Inner projections for two particles in a three-dimensional trap, with softened dipolar repulsion

Two particles in ℝ³ have H = ½(p₁² + p₂² + r₁² + r₂²) + V in oscillator units, with V = 5/(1 + r³) at distance r. E is the second level with relative angular momentum 1 (as for polarized fermions) and an unexcited centre of mass.

Bounds are rounded outwards (lower ones down, upper ones up). Gaps come from the printed numbers.

Write the state as f(r) times the free r exp(−r²/4). On f, H = 4 + K + V, and means ⟨…⟩ have the weight r⁴ exp(−r²/2). Here Krᵏ = k rᵏ − k(k + 3) rᵏ⁻², so Kr² = −10 + 2r², Kr³ = −18r + 3r³ and Kr⁴ = −28r² + 4r⁴. Its levels are 0, 2, 4, 6, … ⟨Krᵏ⟩ = 0 and ⟨r⟩ = μ = (8/3)√(2/π) ≈ 2.127692 give ⟨r²⟩ = 5, ⟨r³⟩ = 6μ, ⟨r⁴⟩ = 35, ⟨r⁵⟩ = 48μ, ⟨r⁶⟩ = 315, ⟨r⁷⟩ = 480μ, ⟨r⁸⟩ = 3465, ⟨r⁹⟩ = 5760μ, ⟨r¹⁰⟩ = 45045 and ⟨r¹¹⟩ = 80640μ.

Schwarz's inequality gives V ≥ |g⟩⟨g|/⟨g²/V⟩ for any g. Choosing g = (K − ε)f makes this weaker repulsion solvable: it lifts as many of K's levels above ε as the quadratic form G = ⟨fg⟩ + ⟨g²/V⟩ has negative directions. Try f = 1 − (1/5)r², with Kf = 2 − (2/5)r² and 1/V = (1 + r³)/5:
⟨f²⟩ = ⟨1 − (2/5)r² + (1/25)r⁴⟩ = 1 − 2 + 7/5 = 2/5
⟨(1 + r³)f²⟩ = ⟨1 − (2/5)r² + r³ + (1/25)r⁴ − (2/5)r⁵ + (1/25)r⁷⟩ = 2/5 + 6μ.
So G ≈ 2.6332(ε − 2)² − 0.40000(ε − 2), negative from 2.000 to 2.152. Hence E − 4 ≥ 2.151.

At ε = 2.592, one of two levels must be lifted:
f = 1 + 0.303r² − 0.216r³ + 0.0131r⁴
g = −5.622 + 3.888r − 0.546176r² − 0.088128r³ + 0.0184448r⁴
⟨fg⟩ ≈ ⟨−5.622 + 3.888r − 2.249642r² + 2.304288r³ − 1.0605027r⁴ + 0.14220403r⁵ + 0.017469517r⁶ − 0.0051385536r⁷ + 0.00024162688r⁸⟩ ≈ −0.68309
⟨g²/V⟩ ≈ ⟨6.3213768 − 8.7433344r + 4.2515494r² + 5.6701461r³ − 8.8622081r⁴ + 4.2994881r⁵ − 0.653707r⁶ − 0.11952389r⁷ + 0.048006755r⁸ − 0.002476334r⁹ − 0.00065020133r¹⁰ + 0.000068042129r¹¹⟩ ≈ 0.68235.
G ≈ −0.00074 < 0, so E − 4 ≥ 2.592. Bazley's projection on 2, 3, 4, 8 and 16 of K's eigenfunctions gives 2.247, 2.433, 2.524, 2.5979 and 2.602528.

Building f from the first n of 1, r², r³, …, with Rayleigh–Ritz in the same, encloses E − 4. Gaps are relative to V's shift of this level, about 0.603.
n | lower | upper | gap | time
3 | 2.534 | 2.610 | 13% | 10 ms
4 | 2.592 | 2.603 | 1.8% | 10 ms
6 | 2.60201 | 2.60262 | 0.10% | 20 ms
8 | 2.60228 | 2.60258 | 0.050% | 30 ms
12 | 2.6025562 | 2.6025623 | 0.0010% | 60 ms
16 | 2.60256185 | 2.60256207 | 3.6×10⁻⁵% | 0.11 s
24 | 2.6025620621 | 2.6025620639 | 3.0×10⁻⁷% | 0.31 s
So 6.6025620621 ≤ E ≤ 6.6025620639.